Weighted clusters for the spin-1/2 Heisenberg model on the pendant-spin sodalite net, J = (1, −0.2)

Spins 1/2 sit on the infinite sodalite net with one extra site hanging from every site. Its 3D cell has twelve sites (A1 to A6, B1 to B6), and A4(0,0,−1) is A4 shifted by (0,0,−1) cells. Each cell's 18 bonds form two symmetry classes:
class 1, J₁ = 1: A1–A2, A1–A3, A1–A4(0,0,−1), A1–A6(0,1,0), A2–A3(−1,0,0), A2–A4, A2–A5(0,1,0), A3–A5(0,0,−1), A3–A6, A4–A5, A4–A6(−1,0,0), A5–A6 (making a connected net)
class 2, J₂ = −0.2: A1–B1, A2–B2, A3–B4, A4–B3, A5–B5, A6–B6 (to the pendant sites, making dimers)
H = Σ J Sᵢ·Sⱼ counts each bond once, with ħ = 1. Bound the ground-state energy per site, e.

Bounds are rounded outwards (lower ones down, upper ones up). Unless stated otherwise, gaps and percentages come from the printed numbers.

Let c₁, c₂ be the means of ⟨S·S⟩ over each class. Then e = c₁ − 0.1 c₂. Adding angular momenta shows −c₂ ≥ −1/4 on a bond and 4c₁ ≥ −3/2 on a four-arm star (A1, A2, A3, A4(0,0,−1), A6(0,1,0)). Multiplying by 0.1 and 0.25 and summing gives e ≥ −0.4000.

Any state bounds e from above. These repeat a unit along the given cell vectors, perhaps with commuting or disjoint gates on top, so that interval arithmetic can evaluate them on the infinite lattice.
optimized unit | repeated by | e ≤
24 unentangled spins | (1,1,0) (1,0,1) (0,1,1) | −0.275 + 10⁻⁶
24 spins with 36 commuting gates exp(−iθSᶻSᶻ), one a bond, in local axes | (1,1,0) (1,0,1) (0,1,1) | −0.3414
one 16-site and eight 1-site clusters | (1,1,0) (1,0,1) (0,1,1) | −0.3227
one 16-site and eight 1-site clusters joined by three 4-site gates | (1,1,0) (1,0,1) (0,1,1) | −0.3480

For Anderson's cluster bound, spread one cell's total couplings, 12 for c₁ and −1.2 for c₂, over the matching terms in a cluster, to make an operator W. Averaged over its symmetry copies, ⟨W⟩ = 12e in the ground state, so e ≥ λ/12 for its lowest eigenvalue λ. The weights can be tuned, and other terms added with weights that cancel over equivalent places, since neither changes that average. These are six of 44 clusters tried with tuned weights, each the best trade-off of bound and simplicity in its size range, except III, picked as a weaker contrast:
I, A1 with four of its five neighbours: A1, A2, A3, A4(0,0,−1), B1
II, a class-1 square with four of its twelve neighbours: A1, A2, A5(0,1,0), A6(0,1,0), B1, B5(0,1,0), A3(0,1,0), A4(1,1,0)
III, a class-1 square with four of its twelve neighbours: A1, A2, A5(0,1,0), A6(0,1,0), B1, B2, B5(0,1,0), B6(0,1,0)
IV, a class-1 bond with its eight neighbours and one further site: A1, A2, A5(0,1,0), A6(0,1,0), B1, B2, A3, A4(0,0,−1), A5(0,0,−1), A4, A3(−1,0,0)
V, a class-1 square with nine of its twelve neighbours: A1, A2, A5(0,1,0), A6(0,1,0), B2, B1, B5(0,1,0), A4, A3(−1,0,0), A3, A4(0,1,0), A4(0,0,−1), A3(0,1,1)
VI, a class-1 square with its twelve neighbours: A1, A2, A5(0,1,0), A6(0,1,0), B1, B2, B5(0,1,0), B6(0,1,0), A3, A4, A3(−1,0,0), A3(0,1,0), A4(0,1,0), A4(0,0,−1), A3(0,1,1), A4(1,1,0)

The table has certified lower bounds on e, with the number of free weights in brackets. The gap is from a row's best bound to the best trial state's energy, relative to that energy's magnitude, 0.3480.
cluster | sites | bonds by class | equal weights | tuned weights | added pair terms | added four-site terms | gap | seconds
I | 5 | 3+1 | −0.4417 | −0.4417 (1) | −0.4417 (2) | −0.4417 (3) | 27% | <0.1
II | 8 | 6+2 | −0.4209 | −0.3966 (2) | −0.3946 (5) | −0.3946 (15) | 13% | 0.2
III | 8 | 4+4 | −0.5033 | none free | none free | none free | 45% | <0.1
IV | 11 | 10+2 | −0.4271 | −0.3890 (7) | −0.3731 (25) | not run | 7.2% | 0.8
V | 13 | 10+3 | −0.3965 | −0.3831 (4) | −0.3717 (16) | not run | 6.8% | 1
VI | 16 | 12+4 | −0.3978 | −0.3784 (1) | −0.3710 (3) | not run | 6.6% | 8
On VI, tuned weights close 39% of the gap from −0.3978 and added pair terms 15%. The 5 sites of I beat the 8 of III by 0.0616.

Number the sites of VI from 1 to 16. Each row's terms share its weight evenly.
for | terms | equal weight | mean in a ground state of that W | tuned weight
c₁ | 1–2, 1–4, 2–3, 3–4 | 4 | −0.231 | 6.1
c₁ | 1–9, 1–14, 2–10, 2–11, 3–13, 3–15, 4–12, 4–16 | 8 | −0.449 | 5.9
c₂ | 1–5, 2–6, 3–7, 4–8 | −1.2 | 0.215 | −1.2
Equal weights let c₁ be −0.449 on 1–9 but −0.231 on the equivalent 1–2. Tuning gives these two terms the weights 0.74 and 1.5, and both means become −0.357 in a mixture of the tuned W's lowest states. For total Sᶻ = 0, 1, 2, 3, 4, W's lowest levels are −4.5405, −4.5116, −4.4489, −4.3353, −4.1483, and no other sector goes below the least of them. With these rounded weights, interval Cholesky factorization proves W ≥ −4.5405, so e ≥ −0.3784.

That optimum still tells apart operators that the lattice makes equivalent. Added terms equalize the sets (a) and (b) in turn.
set | added terms | mean just before its turn | weight
(a) | S·S on 1–3, 2–4 | 0.214 | −1.4
(a) | S·S on 9–14, 10–11, 12–16, 13–15 | 0.250 | 1.4
(b) | S·S on 1–6, 1–8, 2–5, 2–7, 3–6, 3–8, 4–5, 4–7 | −0.206 | 0.7
(b) | S·S on 5–9, 5–14, 6–10, 6–11, 7–13, 7–15, 8–12, 8–16 | −0.323 | −0.7
The three earlier weights are now 5.7, 6.3, −1.2. With this rounding, W ≥ −4.4523, so e ≥ −0.3711, a gain of 0.0073. With unrounded weights, the two steps bring 54% and 46% of the gain. The table's −0.3710 comes from a separate certificate, with the weights tuned to seven decimals.

The best lower bound is the table's entry for VI with added pair terms, whose certificate isn't printed. So −0.3710 ≤ e ≤ −0.3480, which is 0.0730 to 0.0960 below the unentangled state's −0.275. Quantum Monte Carlo on 768 sites at temperature 1/40 gives an uncertified −0.3482 ± 0.0001, 99% of the way from the lower bound to the upper.
uncertified mean | optimum of cluster VI | best trial state | difference × coefficient in e
c₁ | −0.3519 | −0.3272 | 0.0247
c₂ | 0.1903 | 0.2084 | −0.0018
The last column adds up to 0.0229, which differs from cluster VI's gap of 0.0230 owing to rounding.

Retuning cluster V, without added terms, at other values of J₂ gives these bounds, beside its uncertified means:
J₂ | e ≥ | c₁ | c₂
−0.8 | −0.4522 | −0.36 | 0.24
−0.6 | −0.4286 | −0.36 | 0.23
−0.4 | −0.4055 | −0.36 | 0.23
0 | −0.3649 | −0.36 | 0.08
0.2 | −0.3835 | −0.36 | −0.24
0.6 | −0.4460 | −0.33 | −0.38
Used as a trial state at another J₂, the original ground state has energy e + (0.5 c₂)(J₂ + 0.2), which can't be below that row's bound. Since e ≤ −0.3480, J₂ = 0 gives c₂ ≥ (−0.3649 + 0.3480)/0.1 ≥ −0.169.